Anticommutation bounds for the Kitaev–Γ model on a 14-site fragment of the honeycomb lattice

With Pauli matrices X, Y, Z on 14 sites, H is the sum of
−2XᵢXⱼ − YᵢZⱼ − ZᵢYⱼ on i–j = 2–3, 5–6, 7–9, 11–12, 13–14
−2YᵢYⱼ − XᵢZⱼ − ZᵢXⱼ on i–j = 3–4, 5–7, 6–8, 9–10, 11–14
−2ZᵢZⱼ − XᵢYⱼ − YᵢXⱼ on i–j = 1–2, 4–5, 8–10, 9–12
Bound its lowest eigenvalue E₀.

Bounds, including those on the stars' eigenvalues, are rounded outwards (lower ones down, upper ones up). Percentages come from the printed bounds.

The 42 terms alone give E₀ ≥ −14×2 − 28×1 = −56. If strings P anticommute in pairs, (Σ cP)² = Σ c². Split H into such groups, and add up their minima:
  −2X₂X₃ − 2Y₃Y₄ ≥ −√8
  −Y₂Z₃ − 2Z₁Z₂ ≥ −√5
  −Z₂Y₃ − Y₁X₂ ≥ −√2
  −2X₅X₆ − 2Y₅Y₇ − 2Z₄Z₅ ≥ −√12
  −Y₅Z₆ − Z₅X₇ − Y₄X₅ ≥ −√3
  −Z₅Y₆ − X₅Z₇ − X₄Y₅ ≥ −√3
  −2X₇X₉ − 2Y₉Y₁₀ − 2Z₉Z₁₂ ≥ −√12
  −Y₇Z₉ − X₉Z₁₀ − Y₉X₁₂ ≥ −√3
  −Z₇Y₉ − Z₉X₁₀ − X₉Y₁₂ ≥ −√3
  −2X₁₁X₁₂ − 2Y₁₁Y₁₄ ≥ −√8
  −2X₁₃X₁₄ − X₁₁Z₁₄ ≥ −√5
  −Y₁₃Z₁₄ − Z₁₁X₁₄ ≥ −√2
  −2Y₆Y₈ − 2Z₈Z₁₀ ≥ −√8
  −X₆Z₈ − X₈Y₁₀ ≥ −√2
  −Z₆X₈ − Y₈X₁₀ ≥ −√2
  the 6 terms left, one by one, ≥ −6
So E₀ ≥ −3×√8 − 2×√5 − 4×√2 − 2×√12 − 4×√3 − 6×1 ≥ −38.471.

Halving some terms between two groups does better:
  −X₂X₃ − 2Y₃Y₄ ≥ −√5
  −X₂X₃ − 2Z₁Z₂ ≥ −√5
  −0.5Y₂Z₃ − X₃Z₄ ≥ −√1.25
  −0.5Y₂Z₃ − Y₁X₂ ≥ −√1.25
  −0.5Z₂Y₃ − Z₃X₄ ≥ −√1.25
  −0.5Z₂Y₃ − X₁Y₂ ≥ −√1.25
  −2X₅X₆ − 2Y₅Y₇ − 2Z₄Z₅ ≥ −√12
  −Y₅Z₆ − Z₅X₇ − Y₄X₅ ≥ −√3
  −Z₅Y₆ − X₅Z₇ − X₄Y₅ ≥ −√3
  −2X₇X₉ − 2Y₉Y₁₀ − 2Z₉Z₁₂ ≥ −√12
  −Y₇Z₉ − X₉Z₁₀ − Y₉X₁₂ ≥ −√3
  −Z₇Y₉ − Z₉X₁₀ − X₉Y₁₂ ≥ −√3
  −2X₁₁X₁₂ − Y₁₁Y₁₄ ≥ −√5
  −Y₁₁Z₁₂ − 0.5Z₁₁X₁₄ ≥ −√1.25
  −Z₁₁Y₁₂ − 0.5X₁₁Z₁₄ ≥ −√1.25
  −2X₁₃X₁₄ − Y₁₁Y₁₄ ≥ −√5
  −Y₁₃Z₁₄ − 0.5Z₁₁X₁₄ ≥ −√1.25
  −Z₁₃Y₁₄ − 0.5X₁₁Z₁₄ ≥ −√1.25
  −2Y₆Y₈ − 2Z₈Z₁₀ ≥ −√8
  −X₆Z₈ − X₈Y₁₀ ≥ −√2
  −Z₆X₈ − Y₈X₁₀ ≥ −√2
So E₀ ≥ −4×√5 − 8×√1.25 − 2×√12 − 4×√3 − √8 − 2×√2 ≥ −37.402.

Or split H into stars, each with half of each of one site's bonds. Their lowest eigenvalues are at least −2 for {1,13}, −2.68 for {2,3,4,6,7,8,10,11,12,14} and −3.346 for {5,9}, so E₀ ≥ −37.492.

From above, take a stabilizer state with X₁₁X₁₂ = Y₁₁Z₁₂ = X₁₃X₁₄ = Y₁₃Z₁₄ = Y₃Y₄ = X₃Z₄ = Y₅Y₇ = X₅Z₇ = Y₆Y₈ = X₆Z₈ = Y₉Y₁₀ = X₉Z₁₀ = Z₁Z₂ = X₁Y₂ = +1. Then Z₁₁Y₁₂ = X₁₁X₁₂·Y₁₁Z₁₂ = +1, Z₁₃Y₁₄ = X₁₃X₁₄·Y₁₃Z₁₄ = +1, Z₃X₄ = Y₃Y₄·X₃Z₄ = +1, Z₅X₇ = Y₅Y₇·X₅Z₇ = +1, Z₆X₈ = Y₆Y₈·X₆Z₈ = +1, Z₉X₁₀ = Y₉Y₁₀·X₉Z₁₀ = +1 and Y₁X₂ = Z₁Z₂·X₁Y₂ = +1. The other 21 terms average 0, as each anticommutes with one of these (X₂X₃ with Y₃Y₄, Y₂Z₃ with Y₃Y₄, Z₂Y₃ with X₃Z₄, X₅X₆ with Y₅Y₇, Y₅Z₆ with X₅Z₇, Z₅Y₆ with Y₅Y₇, X₇X₉ with Y₅Y₇, Y₇Z₉ with X₅Z₇, …). So E₀ ≤ −7×2 − 14×1 = −28.

A Lanczos vector on 16,384 states certifies E₀ ≤ −33.10384. Relative to that upper bound, the groups are 13% off, the stars 13% and the stabilizer state 15%. A moment bound minimizes ⟨H⟩ requiring only ⟨O†O⟩ ≥ 0, for O in the span of 1 and:
  the 42 single Paulis (819 moments after symmetry, 0.2 s): E₀ ≥ −55.070, 66% off
  the 42 terms, knowing only which anticommute (Lovász): E₀ ≥ −37.312, 13% off
  the terms, with their true products (765 moments, 0.2 s): E₀ ≥ −36.174, 9.3% off

Uncertified means of each type of term:
term | Lovász | last relaxation | a ground state
XX | 0.690 | 0.680 | 0.643
YZ | 0.690 | 0.668 | 0.615
ZY | 0.690 | 0.684 | 0.629
YY | 0.659 | 0.647 | 0.587
XZ | 0.659 | 0.648 | 0.574
ZX | 0.659 | 0.635 | 0.548
ZZ | 0.645 | 0.623 | 0.582
XY | 0.645 | 0.572 | 0.524
YX | 0.645 | 0.612 | 0.553